26 free fermions in a polyomino of 16 squares

· · · · A · · ·
· · · · B C D ·
· · E F G H I J
K L M N O P · ·

A to P are unit squares. Spinless fermions fill the lowest 26 levels λₙ of the continuum −∇² in their union, which has hard walls. Bound each level and the total energy. Which level is sin πx sin πy?

Bounds are rounded outwards (lower ones down, upper ones up). Gaps and percentages come from the printed bounds.

With area 16, the Li–Yau bound on the sum is 2π×26²/16 ≥ 265.4. Cutting the region into rectangles, and freeing each side that isn't entirely wall, lowers every level. A rectangle's levels are π² times the sum of (half-waves/length)² along x and y:

piece | size | hard on | levels/π²
A | 1×1 | left, right, top | 1 + (1/2)² = 5/4; too high: 1 + (3/2)² = 13/4
BCGHOP | 2×3 | bottom | 0 + (1/6)² = 1/36; 0 + (1/2)² = 1/4; (1/2)² + (1/6)² = 5/18; (1/2)² + (1/2)² = 1/2; 0 + (5/6)² = 25/36; (1/2)² + (5/6)² = 17/18; 1 + (1/6)² = 37/36; 1 + (1/2)² = 5/4; 0 + (7/6)² = 49/36; (1/2)² + (7/6)² = 29/18; 1 + (5/6)² = 61/36; 0 + (3/2)² = 9/4; too high: (3/2)² + (1/6)² = 41/18
DI | 1×2 | bottom, top | 0 + (1/2)² = 1/4; 0 + 1 = 1; 1 + (1/2)² = 5/4; 1 + 1 = 2; 0 + (3/2)² = 9/4; too high: 1 + (3/2)² = 13/4
EFMN | 2×2 | bottom, top | 0 + (1/2)² = 1/4; (1/2)² + (1/2)² = 1/2; 0 + 1 = 1; (1/2)² + 1 = 5/4; 1 + (1/2)² = 5/4; 1 + 1 = 2; 0 + (3/2)² = 9/4; too high: (1/2)² + (3/2)² = 5/2
J | 1×1 | right, bottom, top | (1/2)² + 1 = 5/4; too high: (3/2)² + 1 = 13/4
KL | 2×1 | left, bottom, top | (1/4)² + 1 = 17/16; (3/4)² + 1 = 25/16; too high: (5/4)² + 1 = 41/16

Hard partitions raise every level:

piece | size | levels/π²
A | 1×1 | 1 + 1 = 2; too high: 1 + 2² = 5
BCD | 3×1 | (1/3)² + 1 = 10/9; (2/3)² + 1 = 13/9; 1 + 1 = 2; (4/3)² + 1 = 25/9; too high: (5/3)² + 1 = 34/9
EFGHMNOP | 4×2 | (1/4)² + (1/2)² = 5/16; (1/2)² + (1/2)² = 1/2; (3/4)² + (1/2)² = 13/16; (1/4)² + 1 = 17/16; (1/2)² + 1 = 5/4; 1 + (1/2)² = 5/4; (3/4)² + 1 = 25/16; (5/4)² + (1/2)² = 29/16; 1 + 1 = 2; (1/4)² + (3/2)² = 37/16; (1/2)² + (3/2)² = 5/2; (3/2)² + (1/2)² = 5/2; (5/4)² + 1 = 41/16; (3/4)² + (3/2)² = 45/16; 1 + (3/2)² = 13/4; (3/2)² + 1 = 13/4; too high: (7/4)² + (1/2)² = 53/16
IJ, KL | 2×1 | (1/2)² + 1 = 5/4; 1 + 1 = 2; (3/2)² + 1 = 13/4; too high: (1/2)² + 2² = 17/4

Crouzeix–Raviart levels μₙ on triangles of diameter at most h give 1/λₙ ≤ 1/μₙ + (0.1893h)² (Liu). This proves λ₂₈ ≥ 29.5, which lets the Lehmann–Goerisch method turn 27 piecewise polynomial Ritz functions into lower bounds. Level by level, there are four lower bounds and two upper ones:

n | ≥ cut | ≥ enclosing 8×4 box | ≥ Liu | ≥ Lehmann | ≤ Ritz | ≤ partitioned
1 | 0.27 | 0.77 | 2.18 | 2.19385 | 2.19386 | 3.09
2 | 2.46 | 1.23 | 3.58 | 3.60027 | 3.60028 | 4.94
3 | 2.46 | 2.00 | 5.12 | 5.14273 | 5.14274 | 8.02
4 | 2.46 | 2.62 | 6.39 | 6.43575 | 6.43577 | 10.49
5 | 2.74 | 3.08 | 7.47 | 7.52072 | 7.52074 | 10.97
6 | 4.93 | 3.08 | 9.82 | 9.89104 | 9.89107 | 12.34
7 | 4.93 | 3.85 | 10.02 | 10.09788 | 10.09792 | 12.34
8 | 6.85 | 4.47 | 10.65 | 10.73121 | 10.73124 | 12.34
9 | 9.32 | 4.93 | 11.29 | 11.35280 | 11.35282 | 12.34
10 | 9.86 | 5.70 | 11.96 | 12.03005 | 12.03006 | 14.26
11 | 9.86 | 6.16 | 13.38 | 13.46985 | 13.46987 | 15.43
12 | 10.14 | 6.16 | 13.76 | 13.85556 | 13.85558 | 17.89
13 | 10.48 | 6.32 | 14.59 | 14.68851 | 14.68853 | 19.74
14 | 12.33 | 6.93 | 15.50 | 15.60990 | 15.60993 | 19.74
15 | 12.33 | 8.01 | 16.91 | 17.03152 | 17.03155 | 19.74
16 | 12.33 | 8.01 | 17.83 | 17.97824 | 17.97828 | 19.74
17 | 12.33 | 8.17 | 18.97 | 19.16333 | 19.16339 | 19.74
18 | 12.33 | 9.40 | 19.60 | 19.73920 | 19.73921 | 22.83
19 | 12.33 | 10.02 | 19.81 | 19.99159 | 19.99164 | 24.68
20 | 13.43 | 10.02 | 22.30 | 22.53760 | 22.53772 | 24.68
21 | 15.42 | 10.48 | 22.84 | 23.08004 | 23.08022 | 25.30
22 | 15.90 | 10.48 | 23.64 | 23.91152 | 23.91172 | 27.42
23 | 16.72 | 11.10 | 24.50 | 24.77165 | 24.77197 | 27.76
24 | 19.73 | 11.25 | 25.16 | 25.42291 | 25.42337 | 32.08
25 | 19.73 | 12.33 | 26.28 | 26.57374 | 26.57439 | 32.08
26 | 22.20 | 12.33 | 26.74 | 27.08929 | 27.09007 | 32.08

Below, bracketing sums the cut and partitioned columns, and the finer Liu row and the last row sum theirs. The other rows are separate runs. Rows with a polynomial degree use Lehmann–Goerisch and Ritz, on meshes that are plain or graded towards the re-entrant corners. Liu's totals are compared with the last upper bound.

method | size | total ≥ | total ≤ | gap/upper | time
bracketing | 6 and 5 pieces | 273 | 483 | 43% | –
Liu, h = 0.35 | 720 edges | 357.8 | – | 11% | 0.1 s
Liu, h = 0.088 | 12096 edges | 400.2 | – | 0.92% | 4.0 s
degree 2 | 209 functions | 321 | 420 | 24% | 60 ms
degree 3 | 505 functions | 398.7 | 405.0 | 1.6% | 0.1 s
degree 3, graded | 1015 functions | 401.5 | 404.4 | 0.72% | 0.2 s
degree 5, graded | 4381 functions | 403.9107 | 403.9140 | 0.00082% | 0.9 s

The function sin πx sin πy vanishes on every grid line, so 2π² = 19.739… is an exact level. Only the enclosure of λ₁₈ contains it, so it is that level, and simple. It has 16 nodal domains, where Courant's theorem allows 18.